Order of two Bloch levels at H in a body-centred cubic lattice with space group Ia3̄d

A particle in the infinite continuum has H = −∇² + V, with

V = −5 C₁
C₁ = sin 2x cos y sin z + cyclic

Lengths are in units of a/2π and energies of (2πħ/a)²/2m, for a cube of side a. Reciprocal vectors G = (h, j, l) have integer entries with h + j + l even, and |G|² = h² + j² + l².

At Bloch vector k = (1, 0, 0), sector A is even under (x, y, z) → (−z + 3π/2, −y + π/2, x + π/2), and odd under (−x, y, z + π). Sector B is even under (−x, y, z + π) and (−z, x, y + π). Bound their lowest levels, E_A and E_B, and Δ = E_B − E_A. “+ cyclic” adds the two images, under x → y → z → x, of all the terms before it in its sum.

Bounds are rounded outwards (lower ones down, upper ones up). Percentages, and bounds on Δ for this V, come from the printed numbers.

Term by term V ≥ −(5×3) = −15, and subdividing the cell proves V ≥ v = −7.51.

Sector A has symmetrized waves of kinetic energy 1, 3, 5, …, of which 16 are needed.

function | kinetic energy t | mean square
f₁ = sin x − cos z | 1 | 1
f₂ = cos x cos y sin z − cos x sin y sin z | 3 | 1/4
f₃ = cos 2x cos z + sin x cos 2z | 5 | 1/2
f₄ = sin x sin 2y − sin 2y cos z | 5 | 1/2
f₅ = sin x cos 2y + cos 2y cos z | 5 | 1/2
f₆ = sin 3x + cos 3z | 9 | 1
f₇ = cos 2x cos 2y cos z − sin x cos 2y cos 2z | 9 | 1/4
f₈ = cos 2x sin 2y cos z + sin x sin 2y cos 2z | 9 | 1/4
f₉ = sin 2x cos y sin 2z − sin 2x sin y sin 2z | 9 | 1/4
f₁₀ = cos 3x cos y sin z + cos x sin y sin 3z | 11 | 1/4
f₁₁ = sin 3x sin 2y + sin 2y cos 3z | 13 | 1/2
f₁₂ = sin 3x cos 2y − cos 2y cos 3z | 13 | 1/2
f₁₃ = sin 3x cos 2z − cos 2x cos 3z | 13 | 1/2
f₁₄ = sin 3x sin 2y cos 2z − cos 2x sin 2y cos 3z | 17 | 1/4
f₁₅ = sin 3x cos 2y cos 2z + cos 2x cos 2y cos 3z | 17 | 1/4
f₁₆ = sin 2x cos 3y sin 2z + sin 2x sin 3y sin 2z | 17 | 1/4

C₁f₁ = (1/2) f₂ − (1/2) f₄ − (1/2) f₈ − (1/2) f₉ − (1/2) f₁₀
Vf₁ = −2.5 f₂ + 2.5 f₄ + 2.5 f₈ + 2.5 f₉ + 2.5 f₁₀
C₁f₂ = (1/8) f₁ − (1/8) f₃ − (1/8) f₄ + (1/8) f₅ + (1/8) f₆ + (1/8) f₇ + (1/8) f₈ − (1/8) f₉ − (1/8) f₁₁ + (1/8) f₁₂ − (1/8) f₁₃ + (1/8) f₁₄ − (1/8) f₁₅ + (1/8) f₁₆
Vf₂ = −0.625 f₁ + 0.625 f₃ + 0.625 f₄ − 0.625 f₅ − 0.625 f₆ − 0.625 f₇ − 0.625 f₈ + 0.625 f₉ + 0.625 f₁₁ − 0.625 f₁₂ + 0.625 f₁₃ − 0.625 f₁₄ + 0.625 f₁₅ − 0.625 f₁₆

So f₁ has energy θ = 1, and squared couplings (after normalization) w₂ = 2.5²/4 = 1.5625, w₄ = 2.5²/2 = 3.125, w₈ = 2.5²/4 = 1.5625, w₉ = 2.5²/4 = 1.5625 and w₁₀ = 2.5²/4 = 1.5625. Orthogonal to f₁ and f₂, H ≥ t + v ≥ 5 − 7.51 = −2.51. So E = −3.79 is a lower bound if the Schur complement of H − E on f₁ and f₂ is nonnegative. Each other function lowers that by at most the product of its couplings over t + v − E, which leaves [[a, b], [b, c]], with
a = 4.79 − 3.125/1.28 − 3.125/5.28 − 1.5625/7.28 ≥ 1.542
c = 1.6975 − 0.5859375/1.28 − (175/256)/5.28 − 0.5859375/9.28 − (75/256)/13.28 ≥ 1.025
|b| = |−0.625 − 0.78125/1.28| ≤ 1.236
As a > 0 and ac ≥ b², E_A ≥ −3.79. From above, f₁ + u f₂ has energy (1 − 1.25 u + 0.75 u²)/(1 + 0.25 u²), and u = 0.96 gives E_A ≤ 0.40.

Sector B starts at t = 3, 5, 9, …, of which eight are needed.

function | t | mean square
g₁ = sin x sin y sin z | 3 | 1/8
g₂ = sin(2x + z) + sin(2x − z) + cyclic | 5 | 3
g₃ = sin 2x cos 2y cos z + cyclic | 9 | 3/8
g₄ = sin 3x sin y sin z + cyclic | 11 | 3/8
g₅ = sin(3x + 2y) − sin(3x − 2y) + cyclic | 13 | 3
g₆ = cos 3x sin 2y cos 2z + cyclic | 17 | 3/8
g₇ = sin 3x sin 3y sin z + cyclic | 19 | 3/8
g₈ = cos 4x cos y sin 2z + cyclic | 21 | 3/8

C₁g₁ = (1/16) g₂ − (1/8) g₃ − (1/16) g₅ + (1/8) g₆
Vg₁ = −0.3125 g₂ + 0.625 g₃ + 0.3125 g₅ − 0.625 g₆
C₁g₂ = (3/2) g₁ + (1/2) g₂ + (1/2) g₃ + g₄ − (1/4) g₅ − (1/2) g₆ + (1/2) g₇ − (1/2) g₈
Vg₂ = −7.5 g₁ − 2.5 g₂ − 2.5 g₃ − 5 g₄ + 1.25 g₅ + 2.5 g₆ − 2.5 g₇ + 2.5 g₈

Here θ = 3, and w₂ = 0.3125²×24 = 2.34375, w₃ = 0.625²×3 = 1.171875, w₅ = 0.3125²×24 = 2.34375 and w₆ = 0.625²×3 = 1.171875. Keeping g₁ and g₂, with E = −0.11 below 9 − 7.51:
a = 3.11 − 1.171875/1.6 − 2.34375/5.6 − 1.171875/9.6 ≥ 1.836
c = 62.64 − 18.75/1.6 − 75/3.6 − 37.5/5.6 − 18.75/9.6 − 18.75/11.6 − 18.75/13.6 ≥ 18.443
|b| = |−7.5 + 4.6875/1.6 − 9.375/5.6 + 4.6875/9.6| ≤ 5.757
As a > 0 and ac ≥ b², E_B ≥ −0.11. From above, g₁ + u g₂ has energy (3 − 15 u + 60 u²)/(1 + 24 u²), and u = 0.24 gives E_B ≤ 1.20.

So far −0.51 ≤ Δ ≤ 4.99, which leaves the order open. Now let P project on a sector's n functions of least kinetic energy, listed above or not. Ritz's upper bound ignores the rest. Schur's lower bound keeps the couplings to them, but lowers V to −7.51 among them. Aronszajn's lowers W = V + 7.51 ≥ 0 to WP(PWP)⁻¹PW, and also bounds the second level, which Temple's inequality needs.

sector | n | Ritz (upper) | Schur | Aronszajn | Temple | (upper − best lower)/splitting | time
A | 1 | 1.00 | −4.91 | −4.59 | no bound | 358% | 4 ms
A | 5 | −0.35 | −1.81 | −1.54 | −7.48 | 76% | 15 ms
A | 12 | −0.87 | −1.07 | −1.05 | −1.58 | 12% | 5 ms
A | 30 | −0.978 | −0.991 | −0.990 | −1.061 | 0.77% | 7 ms
A | 74 | −0.98752 | −0.98765 | −0.98765 | −0.98917 | 0.0083% | 19 ms
A | 165 | −0.98763034 | −0.98763059 | −0.98763059 | −0.98763608 | 1.6×10⁻⁵% | 0.1 s
B | 1 | 3.00 | −2.96 | −2.62 | no bound | 360% | 5 ms
B | 3 | 1.20 | −0.11 | 0.18 | −2.91 | 65% | 4 ms
B | 7 | 0.67 | 0.53 | 0.54 | 0.08 | 8.3% | 31 ms
B | 16 | 0.5769 | 0.5738 | 0.5739 | 0.5486 | 0.19% | 21 ms
B | 36 | 0.574402 | 0.574386 | 0.574387 | 0.574145 | 0.00096% | 36 ms

Hence 1.56201734 ≤ Δ ≤ 1.56203259, and A is lower. Among all the levels at this k (uncertified), E_A is shared by bands 1 to 6 and E_B is shared by bands 7 and 8.

First-order perturbation theory gives Δ = 2. Second order gives 1 − 1.5625/2 − 3.125/4 − 3.125/8 − 1.5625/10 ≈ −1.109 for A, which is provably too low, by about 7.8% of |Δ|. For B it gives 3 − 2.34375/2 − 1.171875/6 − 2.34375/10 − 1.171875/14 ≈ 1.315, which is provably too high, by about 47% of |Δ|.

With λV in place of V, the two unrounded second-order sums predict Δ ≈ 2 + 0.4241 λ².

λ | predicted | certified Δ
−1 | 2.42 | [2.42, 2.43]
0.25 | 2.03 | [2.00, 2.01]
0.5 | 2.11 | [1.92, 1.93]
1 | 2.42 | [1.56, 1.57]
2 | 3.70 | [0.995, 0.996]
4 | 8.79 | [0.450, 0.451]